Entropy of a five-colour vertex model on the square lattice

Each edge of the infinite square lattice has one of the colours a, b, c, d, e. Counting the distinct colours on its four edges, a vertex has Boltzmann weight 1 with one colour or four colours; and is otherwise forbidden. Bound κ = lim Z^(1/N), where Z sums these weights on a rectangle of N vertices, with the outgoing edges free. The entropy per vertex is ln κ.

Bounds are rounded outwards (lower ones down, upper ones up). Gaps and percentages come from the printed numbers.

Let λₙ and μₙ be the growth factors of Z per row on an open strip and on a cylinder, with rows of n vertices. Building Z column by column instead uses a matrix S that is symmetric, because the weights are mirror symmetric. Rayleigh's principle for S, with half of a strip as trial vector, gives κ^(n−m) ≥ λₙ/λₘ for even m < n, and tr Sⁿ gives κⁿ ≤ μₙ for even n (Calkin–Wilf).

Each growth factor is the top eigenvalue of a transfer matrix T, in which a row stands for the n edges that lead to the next. Rows equivalent under spatial symmetry or any permutation of the states form one class. Entry (i, j) sums the weights of all rows of class j that can follow one of class i. Rows that are forbidden, or that nothing can follow, are left out.

With no vertices a row is one free edge, so λ₀ = 5.
Strip of 1, on a alone: λ₁ = 25.
Strip of 2, on aa, ab: T = [49 96; 24 96], so λ₂ = (145 + 5√457)/2 ≈ 125.94.
Cylinder of 2, joined both ways round, on aa, ab: T = [25 24; 6 18], so μ₂ = 34.
Strip of 3, on aaa, aab, aba, abc: T = [97 384 96 288; 48 282 60 300; 24 120 84 312; 24 200 104 262] maps (45, 35, 26, 29) to (28653, 22290, 16512, 18382), so 18382/29 ≤ λ₃ ≤ 22290/35. Numerically, λ₃ ≈ 635.43.
Cylinder of 3, on aaa, aab, abc: T = [25 72 96; 6 36 66; 8 66 54] maps (24, 13, 15) to (2976, 1602, 1860), so 1602/13 ≤ μ₃ ≤ 1860/15. Numerically, μ₃ ≈ 123.71.
Cylinder of 4, on aaaa, aaab, aabb, aabc, abab, abac, abcd: T = [73 288 240 576 24 96 48; 18 114 60 324 12 78 114; 30 120 156 420 6 48 60; 12 108 70 294 12 92 92; 6 48 12 144 30 120 120; 4 52 16 184 20 118 106; 2 76 20 184 20 106 112] maps (59, 28, 36, 26, 16, 17, 18) to (38867, 18408, 23658, 17308, 10554, 11286, 11888), so 23658/36 ≤ μ₄ ≤ 17308/26. Numerically, μ₄ ≈ 662.02.

Each eigenvalue lies between a Rayleigh quotient and the largest ratio (Tv)ᵢ/vᵢ of a positive vector (Collatz–Wielandt), and what follows uses those enclosures unrounded, or the exact values. The table takes the best m, and gives the least gap so far in ln κ over the entropy, Δ ≈ 1.62 per vertex. The time at n = 5 includes finding μ₅.
n | m | κ ≥ | κ ≤ | gap/Δ | time
1 | 0 | 5.0000 | – | – | <0.01 s
2 | 0 | 5.0188 | 5.8310 | 9.3% | <0.01 s
3 | 2 | 5.0453 | – | 8.9% | <0.01 s
4 | 2 | 5.0460 | 5.0725 | 0.32% | 0.03 s
5 | 4 | 5.0471 | – | 0.31% | 0.1 s
6 | 4 | 5.0472 | 5.0484 | 0.015% | 0.7 s
7 | 6 | 5.0472 | – | 0.015% | 0.6 s
8 | 6 | 5.047271 | 5.047337 | 0.00081% | 28 s

Parity matters here: μ₃^(1/3) = 4.983 is below κ.

Altogether 1.618847 ≤ ln κ ≤ 1.618861. Averaging each vertex weight independently, like Pauling, gives κ ≈ 25 × 125/625 = 5.0000, whose logarithm lies 0.58% of Δ below the lower bound.